Classical Heisenberg spins on the rock-salt lattice, with J₁ and J₂′

The infinite rock-salt lattice consists of the integer points (x, y, z), of type A where x + y + z is even and B where it is odd, with metric R² = x² + y² + z². Each site has a classical unit vector S in three dimensions, and H = Σ J Sᵢ·Sⱼ, counting each pair once, with couplings labelled by symmetry class.

class | R² | example | pairs per site
1 | 1 | (0,0,0) to (1,0,0), A–B | 3
2′ | 2 | (1,0,0) to (0,1,0), B–B | 3

Bound the ground-state energy per site, E₀, for (J₁, J₂′) = (8, 7), (4, 1), (−5, 1) and (−20, 13).

Decimal bounds are rounded outwards (lower ones down, upper ones up). Gaps come from the printed bounds.

The Luttinger–Tisza method relaxes |S| = 1 on every site to ⟨|S|²⟩ = 1 on average. The energy is then a quadratic form in Fourier modes, so E₀ ≥ min λ(k), where λ is the lowest eigenvalue of Λ = ½ Σ J e^(ik·r), summed over the separations r from one sublattice to another. Here k·r = ux + vy + wz, and the sublattices are those of (0,0,0) and (1,0,0). The nonzero upper entries are
Λ₁₂ = J₁(cos u + cos v + cos w)
Λ₂₂ = 2J₂′(cos u cos v + cos u cos w + cos v cos w)

Symmetric points of the zone, with some exact eigenvalues, are:
k₁ = (0°, 0°, 0°)
k₂ = (180°, 0°, 0°)
k₃ = (180°, 90°, 0°): −2J₂′, 0
k₄ = (90°, 90°, 90°): 0 (×2)

For (8, 7), in terms of each class's mean C = ⟨Sᵢ·Sⱼ⟩, the energy per site is E = 24C₁ + 21C₂′ ≥ −45. A squared sum of the spins a, b, c, … of a cluster is never negative, and averaging it over the cluster's symmetry images constrains these means. Brackets give the classes of its pairs. Elaborate squares can do better than simple ones, but are listed only where they match the best bound from λ.
On the tetrahedron a (0,0,0), b (1,0,0), c (0,1,0), d (0,0,1) [ab, ac, ad in class 1; bc, bd, cd in 2′], L₁ = ⟨|2a + b + c + d|²⟩ = 7 + 12C₁ + 6C₂′ ≥ 0.
On the sites of L₁, ⟨|a + b + c + d|²⟩ = 4 + 6C₁ + 6C₂′, so L₂ = 2 + 3C₁ + 3C₂′ ≥ 0. So E + 31/2 = (1/2)L₁ + 6L₂ ≥ 0.
In floating point, λ = −10.8904, −17.6301, −14, 0 at the symmetric points. The least found is −17.6301, at k₂. That is weaker than the bound so far. The eigenvector at (180°, 0°, 0°) would need |S|² = (0.34, 1.66) on the sublattices.
Lyons and Kaplan fix ⟨|S|²⟩ on each type of site, so a shift of Λ’s diagonal that sums to zero costs unit spins nothing. Adding −83/14 on A and 83/14 on B lifts the least λ to −15.0714, at k₁ and k₂. A grid of N steps along each reciprocal period misses at most B(2π/N)²/8, where B sums bounds on Λ's second derivatives in those phases. With B = 81, the grid N = 8192 (refined only where needed, in interval arithmetic) has the least λ = −15.0714, and so proves E₀ ≥ −15.0715, in 0.7 s.
Collinear spins at azimuth k·r + φ on the site at r (one φ for each sublattice), with k = (0°, 0°, 180°), φ = (0°, 180°), all at polar angle 90° (as whenever none is given), have C = (−1/3, −1/3) and E = −15. Coplanar spins with k = (180°, 0°, 0°), φ = (0°, 180°) and polar angles (59.1°, 101.3°) have C = (−0.381103, −0.282140) and E ≤ −15.0714. So −15.0715 ≤ E₀ ≤ −15.0714. Relative to the size of the upper bound, the gaps were 199% (bonds), 2.8% (squares) and 0.00066% (Lyons–Kaplan, all from the grid and rounding).

For (4, 1), E = 12C₁ + 3C₂′ ≥ −15.
On the right triangle a (0,0,0), b (1,0,0), c (0,1,0) [ab, ac in 1; bc in 2′], ⟨|2a + b + c|²⟩ = 6 + 8C₁ + 2C₂′, so L₃ = 3 + 4C₁ + C₂′ ≥ 0. So E + 9 = 3L₃ ≥ 0.
Here λ = −9.3693, −5.1231, −2, 0 at the symmetric points. The least found is −9.3693, at k₁. That is weaker than the bound so far. The eigenvector at (0°, 0°, 0°) would need |S|² = (1.24, 0.76) on the sublattices.
Adding 3 on A and −3 on B lifts the least λ to −9, at k₁.
Collinear spins with k = (0°, 0°, 0°), φ = (0°, 180°) have C = (−1, 1) and E = −9. So E₀ = −9. The gaps were 67% (bonds) and 0 (squares).

For (−5, 1), E = −15C₁ + 3C₂′ ≥ −18.
On the sites of L₃, ⟨|2a − b − c|²⟩ = 6 − 8C₁ + 2C₂′, so L₄ = 3 − 4C₁ + C₂′ ≥ 0. So E + 12 = 3L₄ + 3(1 − C₁) ≥ 0.
Here λ = −12.2971, −6.0990, −2, 0 at the symmetric points. The least found is −12.2971, at k₁. That is weaker than the bound so far. The eigenvector at (0°, 0°, 0°) would need |S|² = (1.20, 0.80) on the sublattices.
Adding 3 on A and −3 on B lifts the least λ to −12, at k₁.
Collinear spins with k = (0°, 0°, 0°), φ = (0°, 0°) have C = (1, 1) and E = −12. So E₀ = −12. The gaps were 50% (bonds) and 0 (squares).

For (−20, 13), E = −60C₁ + 39C₂′ ≥ −99.
On the sites of L₁, L₅ = ⟨|b + c + d − 2a|²⟩ = 7 − 12C₁ + 6C₂′ ≥ 0.
On the sites of L₁, ⟨|b + c + d − a|²⟩ = 4 − 6C₁ + 6C₂′, so L₆ = 2 − 3C₁ + 3C₂′ ≥ 0. So E + 73/2 = (7/2)L₅ + 6L₆ ≥ 0.
Here λ = −32.5612, −36.8537, −26, 0 at the symmetric points. The least found is −36.8537, at k₂. That is weaker than the bound so far. The eigenvector at (180°, 0°, 0°) would need |S|² = (0.46, 1.54) on the sublattices.
Adding −70/17 on A and 70/17 on B lifts the least λ to −34.8859, at k₁. With B = 162, the grid N = 8192 has the least λ = −34.8859, and so proves E₀ ≥ −34.8860, in 0.4 s.
Collinear spins with k = (0°, 180°, 0°), φ = (0°, 0°) have C = (1/3, −1/3) and E = −33. Coplanar spins with k = (180°, 0°, 0°), φ = (0°, 0°) and polar angles (36.3°, 65.6°) have C = (0.512645, −0.105793) and E ≤ −34.8846. So −34.8860 ≤ E₀ ≤ −34.8846. The gaps were 184% (bonds), 4.6% (squares) and 0.0040% (Lyons–Kaplan).